The three lowest ³S levels of O⁶⁺, with all forces screened at κ = 0.15

Two electrons move in continuous space around a fixed nucleus of charge 8. In atomic units,
H = p₁²/2 + p₂²/2 − 8exp(−0.15r₁)/r₁ − 8exp(−0.15r₂)/r₂ + exp(−0.15r₁₂)/r₁₂.
The ³S sector has L = 0, even parity and antisymmetry in the positions of 1 and 2. Its continuum starts at E∞, the screened 1s energy of O⁷⁺. Enclose its lowest levels E₁ ≤ E₂ ≤ E₃, relative to the binding energies Bₖ = E∞ − Eₖ, taking the bound on E₄ from a homotopy.

Bounds and the final ranges are rounded outwards (lower ends down, upper ends up), but Ritz values along the path to the nearest. Gaps, shortfalls and margins come from the printed numbers, unless stated otherwise.

The start. Dropping exp(−0.15r₁₂)/r₁₂ leaves H(0), two electrons in −8exp(−0.15r)/r. Counting nodes in interval arithmetic gives −30.816669315 ≤ E∞ ≤ −30.816669314. Every other orbital lies above −6.9, and twice that exceeds E∞, so below E∞ one electron stays in 1s. Screening raises a level by between 0 and 1.2:
orbital | Coulomb | screened ≥ | Coulomb + 1.2
2s | −8.0000 | −6.8649 | −6.8000
3s | −3.5556 | −2.4950 | −2.3556
4s | −2.0000 | −1.0342 | −0.8000
5s | −1.2800 | −0.4231 | −0.0800
6s | −0.8889 | −0.1493 | 0.3111
7s | −0.6531 | −0.0344 | 0.5469
Adding E∞, the lowest ³S levels of H(0) are at least −37.6816 (1s2s), −33.3117 (1s3s), −31.8509 (1s4s), −31.2398 (1s5s), −30.9660 (1s6s) and −30.8511 (1s7s).

The homotopy. H(t) = H(0) + t exp(−0.15r₁₂)/r₁₂ increases with t, so a lower bound on a level holds for all later t. Each step picks a t at which level j is still under the known bound ρ on level j + 1, and bounds level j by Temple's inequality, Eⱼ ≥ ⟨H⟩ − σ²/(ρ − ⟨H⟩), for a function of 87 terms with variance σ². It starts from H(0)'s level 6, and rounds each bound down:
t | known | ⟨H(t)⟩ | σ² | new
1 | E₆ ≥ −30.8511 | −30.90080 | 1.63e-5 | E₅ ≥ −30.9012
1 | E₅ ≥ −30.9012 | −31.08569 | 0.00254 | E₄ ≥ −31.0995
So the index falls from 6 to 4, and that level's Ritz value at t = 1 is −31.0993.

The lowest Ritz values along the path, in the homotopy's space of 87 terms:
t | E₁ | E₂ | E₃ | E₄ | E₅
0 | −37.6814 | −33.3116 | −31.8508 | −31.2397 | −30.9659
0.25 | −37.3450 | −33.1621 | −31.7767 | −31.2019 | −30.9478
0.5 | −37.0145 | −33.0166 | −31.7051 | −31.1660 | −30.9310
0.75 | −36.6901 | −32.8751 | −31.6362 | −31.1317 | −30.9153
1 | −36.3718 | −32.7378 | −31.5699 | −31.0993 | −30.9008

Temple and Lehmann. Take the bound on E₄ as ρ = −31.0995. No level lies between E₃ and ρ, so (H − E₃)(H + 31.0995) ≥ 0. Any ψ with ⟨H⟩ < −31.0995 and variance σ² then gives E₃ ≥ ⟨H⟩ − σ²/(−31.0995 − ⟨H⟩). Temple's bound uses the third Rayleigh–Ritz function, and Lehmann's the function that maximizes the right-hand side, among
ψ = P(Ω) exp(−8r₁ − 1.8r₂) + P(Ω − 2) exp(−12r₁ − 12r₂) − (1 ↔ 2),
where each P(n) is any polynomial of degree n in r₁, r₂, r₁₂ (absent for n < 0). The table gives the Ritz upper bound, that function's variance, the two lower bounds, and the gap from Lehmann to Ritz.
Ω | terms | Ritz | σ² | Temple | Lehmann | gap/B₃ | seconds
1 | 4 | 2.20 | 631 | – | – | – | 0.04
2 | 10 | −29.12 | 223 | – | – | – | 0.06
3 | 21 | −31.564 | 0.0663 | −31.71 | −31.576 | 0.016 | 0.2
4 | 38 | −31.5690 | 0.0636 | −31.71 | −31.5715 | 0.0033 | 0.4
5 | 63 | −31.56992 | 9.26e-4 | −31.5719 | −31.57010 | 2.4e-4 | 1
6 | 97 | −31.569933 | 1.82e-4 | −31.57032 | −31.569971 | 5.0e-5 | 2
7 | 142 | −31.5699346 | 1.06e-5 | −31.569958 | −31.5699401 | 7.3e-6 | 3
8 | 199 | −31.56993466 | 1.71e-6 | −31.5699383 | −31.56993541 | 1.0e-6 | 8
Up to Ω = 2 the Ritz value exceeds −31.0995, so no lower bound is given. At Ω = 3, by the unrounded values, Lehmann gives up about 4.3e-4 in ⟨H⟩ to cut σ² from 0.0663 to 0.00552. Interval arithmetic certifies −31.56993541 ≤ E₃ ≤ −31.56993466, and the upper bound gives the scale B₃ ≈ 0.7533.

A certificate of 10 terms:
ψ = (1 − 6.61r₂ − 0.0979r₁₂ + 8.28r₂² + 0.0701r₁₂² − 2.25r₂³ − 0.0141r₁₂³ − 0.119r₂⁴) exp(−8r₁ − 1.8r₂) + (0.38r₂ + 2.57r₂²) exp(−12r₁ − 12r₂) − (1 ↔ 2)
has ⟨H⟩ ≈ −31.56756 and σ² ≈ 0.00407. Subtracting 0.00407/0.46806 gives E₃ ≥ −31.5763, which is 0.0084 B₃ short of the upper bound. Refitting without each term in turn, with unrounded coefficients, multiplies the shortfall by 7.9, 14, 3.9, 11, 2.6, 4.1, 1.8, 1.4, 1.4, 1.3.

Where the slack in E₃ is. By quadrature, each range of the larger distance holds these shares of the Ritz function's probability and variance:
max(r₁, r₂) | probability at Ω = 6 | σ² at Ω = 3 | σ² at Ω = 6
below 0.06 | < 0.1% | 6.2% | 24.4%
0.06 to 0.5 | 1.5% | 69.1% | 59.7%
0.5 to 4 | 64.6% | 21.2% | 14.1%
4 to 9 | 33.9% | 3.5% | 1.8%
above 9 | < 0.1% | < 0.1% | < 0.1%

Level 2. The lower bound on E₃, rounded down, now serves as ρ = −31.57, with
ψ = P(Ω) exp(−8r₁ − 2.3r₂) + P(Ω − 2) exp(−12r₁ − 12r₂) − (1 ↔ 2).
Ω | terms | Ritz | σ² | Temple | Lehmann | gap/B₂ | seconds
1 | 4 | −30.5 | 213 | – | – | – | 0.04
2 | 10 | −32.735 | 0.140 | −32.86 | −32.751 | 0.0083 | 0.07
3 | 21 | −32.7376 | 0.0136 | −32.750 | −32.7395 | 9.9e-4 | 0.2
4 | 38 | −32.73778 | 4.24e-4 | −32.73815 | −32.73801 | 1.2e-4 | 0.5
5 | 63 | −32.737785 | 1.65e-4 | −32.73793 | −32.737834 | 2.6e-5 | 1
6 | 97 | −32.7377858 | 3.44e-5 | −32.737816 | −32.737797 | 5.8e-6 | 2
7 | 142 | −32.7377859 | 5.63e-6 | −32.7377908 | −32.7377873 | 7.3e-7 | 5
Up to Ω = 1 the Ritz value exceeds −31.57, so no lower bound is given. At Ω = 2, by the unrounded values, Lehmann gives up about 0.0015 in ⟨H⟩ to cut σ² from 0.140 to 0.0193. So −32.7377873 ≤ E₂ ≤ −32.7377859, and the upper bound gives the scale B₂ ≈ 1.921.

A certificate of 9 terms:
ψ = (1 − 5.8r₂ − 0.14r₁₂ + 5.4r₂² − 0.0019r₁r₁₂ + 0.093r₁₂² − 0.39r₂³ − 0.016r₁₂³) exp(−8r₁ − 2.3r₂) + (1.4r₂r₁₂) exp(−12r₁ − 12r₂) − (1 ↔ 2)
has ⟨H⟩ ≈ −32.73689 and σ² ≈ 0.00586. Subtracting 0.00586/1.16689 gives E₂ ≥ −32.7420, which is 0.0022 B₂ short of the upper bound. Refitted without each term in turn, the shortfall grows by factors of 39, 49, 4.7, 27, 1.0, 2.3, 2.3, 1.4, 1.9.

Uncertified moments of three trial functions for E₂, where a cusp is the mean logarithmic slope of ψ at contact:
function | Ritz, Ω = 2 | Lehmann, Ω = 2 | Ritz, Ω = 7
⟨r₁⟩ = ⟨r₂⟩ | 1.055 | 1.064 | 1.037
⟨r₁₂⟩ | 1.934 | 1.952 | 1.899
⟨1/r₁₂⟩ | 0.6573 | 0.6433 | 0.6719
cusp in r₁ (Kato's value: −8) | −7.992 | −8.000 | −8.000

Level 1. The lower bound on E₂, rounded down, now serves as ρ = −32.74, with
ψ = P(Ω) exp(−8r₁ − 4.5r₂) + P(Ω − 2) exp(−12r₁ − 12r₂) − (1 ↔ 2).
Ω | terms | Ritz | σ² | Temple | Lehmann | gap/B₁ | seconds
0 | 1 | −31.3 | 547 | – | – | – | 0.03
1 | 4 | −36.22 | 10.8 | −39.4 | −36.75 | 0.095 | 0.04
2 | 10 | −36.366 | 0.525 | −36.52 | −36.379 | 0.0023 | 0.07
3 | 21 | −36.37164 | 0.0222 | −36.3778 | −36.37190 | 4.7e-5 | 0.2
4 | 38 | −36.3717587 | 2.90e-4 | −36.371839 | −36.371773 | 2.6e-6 | 0.5
Up to Ω = 0 the Ritz value exceeds −32.74, so no lower bound is given. At Ω = 2, by the unrounded values, Lehmann gives up about 0.012 in ⟨H⟩ to cut σ² from 0.525 to 0.0878. So −36.371773 ≤ E₁ ≤ −36.3717587, and the upper bound gives the scale B₁ ≈ 5.555.

A certificate of 8 terms:
ψ = (1 − 3.61r₂ − 0.138r₁ + 0.451r₁r₂ − 0.445r₂r₁₂ − 0.365r₁r₁₂ + 0.16r₁₂² − 2.44r₂³) exp(−8r₁ − 4.5r₂) − (1 ↔ 2)
has ⟨H⟩ ≈ −36.37129 and σ² ≈ 0.00616. Subtracting 0.00616/3.63129 gives E₁ ≥ −36.3730, which is 2.2e-4 B₁ short of the upper bound. Refitted without each term in turn, the shortfall grows by factors of 60, 190, 1.5, 3.3, 11, 4.9, 4.3, 150.

What mattered for E₁. With the space at Ω = 3 restricted in one way at a time, the unrounded bounds lie this far from the unrounded Ritz value at Ω = 4, in units of B₁:
restriction | terms | Ritz above | Lehmann below
full space | 21 | 2.0e-5 | 2.5e-5
without exp(−12r₁ − 12r₂) | 20 | 2.7e-5 | 3.5e-5
no r₁₂ in P | 11 | 3.4e-4 | 0.0053
even powers of r₁₂ in P | 14 | 5.6e-5 | 0.0016
P linear in r₁₂ | 17 | 2.6e-5 | 2.2e-4
P quadratic in r₁₂ | 20 | 2.0e-5 | 3.8e-5

What the starting level buys:
start at t = 0 | steps in t | E₄ ≥ | margin over E₃'s upper bound, in B₃
E₄ ≥ −31.2398 | none | −31.2398 | 0.44
E₅ ≥ −30.966 | 1 | −31.0996 | 0.62
E₆ ≥ −30.8511 | 1, 1 | −31.0995 | 0.62

What follows. One unit of energy is about 27.211 eV, and the approximate values come from the lower ends. The last 2 columns show how far each lower bound falls short of the best upper one, divided by that level's scale.
k | Bₖ | ≈ Bₖ in eV | H(0) | Lehmann
1 | 5.5550893 to 5.5551037 | 151 | 0.24 | 2.6e-6
2 | 1.9211165 to 1.9211180 | 52.3 | 0.30 | 7.3e-7
3 | 0.75326534 to 0.75326610 | 20.5 | 0.37 | 1.0e-6
The fourth ³S level is bound by at most 0.29.